Testing a trial state with one node for a sextic single well

A particle on the line has H = −d²/dx² + V with V = 9x⁶ + x³/4 (ħ²/2m = 1). E₀ < E₁ < … are its levels. The state ψ = xφ with φ = e^(−3x²/2) has as many nodes as the eigenfunction of E₁, and mean energy C. Prove or refute the claim E₁ ≤ C.

Bounds are rounded outwards (lower ones down, upper ones up), and C is rounded towards E₁. Gaps and percentages come from the rounded numbers as printed.

The variational principle covers the trial state only if it is orthogonal to the exact lowest state. Here ψ′/φ = 1 − 3x². Averaging over the normalized φ², x is Gaussian with mean 0 and variance 1/6, so ⟨x²⟩ = 1/6, ⟨x⁴⟩ = 1/12, ⟨x⁵⟩ = 0 and ⟨x⁸⟩ = 35/432. Then
  norm = ⟨x²⟩ = 1/6
  kinetic = ⟨9x⁴ − 6x² + 1⟩ = 3/4 − 1 + 1 = 3/4
  potential = ⟨9x⁸ + x⁵/4⟩ = 35/48
so C = (3/4 + 35/48)/(1/6) = 71/8 > 8.87.

The harmonic potential V₀ = 196x²/25 has levels eₙ = (14/5)(2n + 1). Since
  V − V₀ + 6453/2048 = 9x⁶ + x³/4 − 196x²/25 + 6453/2048 = (x + 3/4)²[9x²(x − 3/4)² + (239/24)(x − 3/4)² + x²/6] + 2699x²/6400 ≥ 0
min–max gives E₁ ≥ 42/5 − 6453/2048 = 53751/10240.

A second Ritz value is always an upper bound. Take φ = e^(−2x²) and the orthogonal χ = xφ. Matrix elements are taken as (g, Hh) = ∫(g′h′ + Vgh). Averaging over the normalized φ², x is Gaussian with mean 0 and variance 1/8, so ⟨x⟩ = 0, ⟨x²⟩ = 1/8, ⟨x³⟩ = 0, ⟨x⁴⟩ = 3/64, ⟨x⁵⟩ = 0, ⟨x⁶⟩ = 15/512, ⟨x⁷⟩ = 0 and ⟨x⁸⟩ = 105/4096. Then
  (φ, Hφ) = ⟨9x⁶ + x³/4 + 16x²⟩ = 135/512 + 2 = 1159/512
  (φ, Hχ) = ⟨9x⁷ + x⁴/4 + 16x³ − 4x⟩ = 3/256
  (χ, Hχ) = ⟨9x⁸ + x⁵/4 + 16x⁴ − 8x² + 1⟩ = 945/4096 + 3/4 − 1 + 1 = 4017/4096
  ‖χ‖² = ⟨x²⟩ = 1/8
The Ritz values solve (E − 1159/512)(E − 4017/512) = 9/8192, so E₀ ≤ 647/128 − √((1429/512)² + 9/8192) < 2.27 and E₁ ≤ 647/128 + √((1429/512)² + 9/8192) < 7.85. That is less than C, so the claim is true here.

So 5.24 ≤ E₁ ≤ 7.85, a gap of 47% of the spacing E₁ − E₀ (5.53). Numerically (uncertified) E₁ ≈ 7.514. On the same scale the lower bound misses it by 41%, and the upper by 6.1%.